A renormalized lower bound for a spin-½ chain with XZX and XX terms

Each site n ∈ ℤ has a spin ½, with Pauli matrices Xₙ, Yₙ, Zₙ, and

H = Σₙ [−XₙZₙ₊₁Xₙ₊₂ − 2 XₙXₙ₊₁].

Bound the ground-state energy per site, e, by consistent marginals that a matrix-product tensor compresses.

Bounds are rounded outwards (lower ones down, upper ones up). Gaps come from the printed numbers.

Take the matrix-product state with A(↑) = [[15, 2], [−2, −6]] and A(↓) = [[−12, 3], [−3, −5]]. On the entries 11, 12, 22 of a symmetric M, its transfer map M → ΣAMAᵀ is [[369, −12, 13], [6, −43, −27], [13, 54, 61]], with leading eigenvalue 369.43. Contracting with the left and right fixed points [[0.958, −0.011], [−0.011, 0.042]] and [[0.958, 0.011], [0.011, 0.042]] (shown rounded) gives ⟨XₙZₙ₊₁Xₙ₊₂⟩ = 0.2528 and ⟨XₙXₙ₊₁⟩ = 0.9370, so e ≤ −2.1268. Bond dimension χ = 8 gives e ≤ −2.127088. The best product state found has −2.112612, which puts the correlation energy at about 0.014476. Gaps to −2.127088, in brackets below, are fractions of that.

Minimizing the energy over density matrices of a window whose left and right marginals agree gives e ≥ −2.155 on 3 sites (193%), −2.1358 on 4 (60%), −2.1302 on 5 (21%), −2.1283 on 6 (8.4%), −2.12754 on 7 (3.1%) and −2.12728 on 8 (1.3%), the last in 14 s.

Beyond six sites, keep only ω = (1⊗W⊗1)ρ(1⊗W⊗1)ᵀ, of side 4χ², where W sends the inner spins to the product of their matrices: ↑↑ → [[221, 18], [−18, 32]], ↑↓ → [[−186, 35], [42, 24]], ↓↑ → [[−186, −42], [−35, 24]], ↓↓ → [[135, −51], [51, 16]], and so on. If R and L multiply in one more spin's matrix on the right and on the left, the next length's ω′ ⪰ 0 has tr_right ω′ = (1⊗R)ω(1⊗R)ᵀ and tr_left ω′ = (L⊗1)ω(L⊗1)ᵀ. The state is also averaged over the rotation by π about z, which the six-site ρ must respect. The true state meets all these conditions whatever the tensor, so each entry below is a lower bound on e. A column ends when it stalls, closes the gap or grows costly.

sites | side of ρ | the tensor above | a χ = 3 tensor with energy −2.127088 | a χ = 4 tensor with energy −2.127088
8 | 256 | −2.12728 (1.3%), 0.08 s | −2.12728 (1.3%), 0.3 s | −2.12730 (1.5%), 2 s
12 | 4096 | −2.127110 (0.15%), 0.2 s | −2.127095 (0.048%), 1 s | −2.127132 (0.30%, unconverged), 11 s
16 | 65536 | −2.127106 (0.12%), 0.3 s | −2.127090 (0.014%), 2 s | −2.127172 (0.58%, unconverged), 27 s
24 | 2²⁴ | −2.127106 (0.12%), 0.5 s | not run | not run

Compression leaves a gap of 0.000002 at best in this table, 96 times smaller than the 0.000192 of eight full sites. A random χ = 2 tensor gives −2.12721 (0.84%) on 12 sites. Altogether −2.127090 ≤ e ≤ −2.127088. The lower bound comes from the table's entry for 16 sites and χ = 3, and the upper from the state with χ = 8, by separate certificates that are not printed.

uncertified mean | optimum on 16 sites, χ = 3 | a trial state of large χ
XₙZₙ₊₁Xₙ₊₂ | 0.2587 | 0.2587
XₙXₙ₊₁ | 0.9342 | 0.9342